Bottom of the lowest band, from local energies, in a simple cubic lattice with space group Pn3̄m

A particle in the infinite continuum has H = −∇² + V, where

V = 0.3 C₁ − C₂ − 0.6 C₃
C₁ = cos(x + y) − cos(x − y) + cyclic
C₂ = cos x cos y cos z
C₃ = cos 2x sin y sin z + cyclic

Lengths are in units of a/2π and energies of (2πħ/a)²/2m, for a cube of side a. Reciprocal vectors G = (h, j, l) have integer entries, and |G|² = h² + j² + l². Bound the least energy E₀, which is measured from V's mean. “+ cyclic” adds the two images, under x → y → z → x, of all the terms before it in its sum.

Bounds and percentage ranges are rounded outwards (lower limits down, upper ones up). Percentages come from the printed numbers.

Term by term V ≥ −(0.3×6 + 1×1 + 0.6×3) = −4.6, and subdividing the cell proves V ≥ v = −1.35. To improve on E₀ ≥ −1.35, write H = (∇ + ∇S)†·(∇ + ∇S) + ε, with S real and periodic. Here ε = V + ∇²S − |∇S|² is the local energy of exp(−S). The first term is nonnegative and annihilates exp(−S), so min ε ≤ E₀ ≤ max ε (Barta).

Build S from C₁, C₂ and C₃. Each symmetrized wave C below has −∇²C = tC, so its coefficient in ∇Cᵢ·∇Cⱼ is that in CᵢCⱼ times (tᵢ + tⱼ − t)/2.

wave | t | size at most
C₁ | 2 | 6
C₂ | 3 | 1
C₃ | 6 | 3
C₄ = cos 2x + cos 2y + cos 2z | 4 | 3
C₅ = cos(2x + 2y) + cos(2x − 2y) + cyclic | 8 | 6
C₆ = sin 2x sin 2y cos z + cyclic | 9 | 3
C₇ = sin 3x sin y + sin 3x sin z + cyclic | 10 | 6
C₈ = cos 2x cos 2y cos 2z | 12 | 1
C₉ = sin 3x cos 2y sin z + sin 3x sin y cos 2z + cyclic | 14 | 6
C₁₀ = cos 4x + cos 4y + cos 4z | 16 | 3
C₁₁ = cos 3x sin 2y sin 2z + cyclic | 17 | 3
C₁₂ = cos(3x + 3y) − cos(3x − 3y) + cyclic | 18 | 6
C₁₃ = cos 4x cos 2y + cos 4x cos 2z + cyclic | 20 | 6
C₁₄ = sin 3x sin 3y cos 2z + cyclic | 22 | 3
C₁₅ = cos 4x cos 2y cos 2z + cyclic | 24 | 3

C₁² = 3 − 2 C₁ − 2 C₄ − 4 C₃ + (1/2) C₅, so |∇C₁|² = 6 − 2 C₁ + 4 C₃ − C₅
C₁C₂ = −(1/2) C₆, so ∇C₁·∇C₂ = C₆
C₁C₃ = −(1/2) C₁ − (1/2) C₄ − C₃ + (1/2) C₅ − (1/2) C₇ − (3/2) C₈ + (1/2) C₉, so ∇C₁·∇C₃ = −(3/2) C₁ − C₄ − C₃ + (1/2) C₇ + 3 C₈ − (3/2) C₉
C₂² = 1/8 + (1/8) C₄ + (1/16) C₅ + (1/8) C₈, so |∇C₂|² = 3/8 + (1/8) C₄ − (1/16) C₅ − (3/8) C₈
C₂C₃ = (1/8) C₆ + (1/8) C₁₁, so ∇C₂·∇C₃ = −(1/2) C₁₁
C₃² = 3/8 − (1/8) C₁ − (1/4) C₄ − (1/4) C₃ + (1/16) C₅ − (1/4) C₇ + (1/4) C₉ + (1/8) C₁₀ − (1/8) C₁₂ − (1/8) C₁₃ − (1/4) C₁₄ + (1/8) C₁₅, so |∇C₃|² = 9/4 − (5/8) C₁ − C₄ − (3/4) C₃ + (1/8) C₅ − (1/4) C₇ − (1/4) C₉ − (1/4) C₁₀ + (3/8) C₁₂ + (1/2) C₁₃ + (5/4) C₁₄ − (3/4) C₁₅

For S = s₁C₁ + s₂C₂ + s₃C₃, ε has mean −6 s₁² − 0.375 s₂² − 2.25 s₃², and its terms include C₁ times 0.3 − 2 s₁ + 2 s₁² + 3 s₁s₃ + 0.625 s₃², C₂ times −1 − 3 s₂ and C₃ times −0.6 − 6 s₃ − 4 s₁² + 2 s₁s₃ + 0.75 s₃².

The coefficients 0.15, −1/3 and −0.1 would make ∇²S cancel V. Tuned for a term-by-term estimate, S = 0.13 C₁ − 0.33 C₂ − 0.11 C₃ gives
ε = −0.1694625 + 0.0384625 C₁ − 0.01 C₂ − 0.027125 C₃ − 0.0301125 C₄ + 0.02219375 C₅ + 0.0858 C₆ + 0.017325 C₇ + 0.1266375 C₈ − 0.039875 C₉ + 0.003025 C₁₀ + 0.0363 C₁₁ − 0.0045375 C₁₂ − 0.00605 C₁₃ − 0.015125 C₁₄ + 0.009075 C₁₅.
The waves add up to at most 1.5270 in size, so E₀ ≥ −1.697, which is no better than v.

Tuned for the true minimum, S = 0.12 C₁ − 0.27 C₂ − 0.097 C₃ gives
ε = −0.13490775 + 0.059760625 C₁ − 0.19 C₂ − 0.09182325 C₃ − 0.0229835 C₄ + 0.017780125 C₅ + 0.0648 C₆ + 0.01399225 C₇ + 0.0971775 C₈ − 0.03256775 C₉ + 0.00235225 C₁₀ + 0.02619 C₁₁ − 0.003528375 C₁₂ − 0.0047045 C₁₃ − 0.01176125 C₁₄ + 0.00705675 C₁₅.
Subdivision proves −0.354 ≤ ε ≤ 0.20 everywhere.

Since min ε is concave in S, it can be maximized numerically, and then proved by subdivision. The listed waves join S in order of their terms' sizes in the last ε above. The shortfall is measured from the upper end of −0.1993 ≤ E₀ ≤ −0.1992, which Ritz's method and a Schur complement give in 743 fully symmetric functions (the ground state is positive, so it has that symmetry).

waves in S | rounded coefficients of C₁, C₂, C₃ | E₀ ≥ | relative shortfall | time
C₁, C₂ and C₃ | 0.12, −0.27, −0.096 | −0.350 | 76% | 1.4 s
+ C₆, C₉ | 0.11, −0.27, −0.097 | −0.335 | 68% | 0.6 s
+ C₅, C₇, C₈ | 0.14, −0.29, −0.11 | −0.270 | 36% | 0.7 s
+ C₄, C₁₀, C₁₁, C₁₂, C₁₃, C₁₄, C₁₅ | 0.14, −0.31, −0.11 | −0.219 | 9.9% | 0.7 s

Add one wave to C₁, C₂ and C₃ and optimize again, for six of the twelve others. C₅ with a rounded coefficient of 0.0023 gives E₀ ≥ −0.327 (removing 15% of the shortfall), C₈ with 0.0093 gives −0.291 (39%) and C₉ with −0.0021 gives −0.335 (9.9%). C₆, C₇ and C₁₁ each remove little or nothing.

Second-order perturbation theory gives −0.3²×3/2 − 1²×(1/8)/3 − 0.6²×(3/8)/6 ≈ −0.199167, which is provably too high, by 0.016% to 0.067% of |E₀|.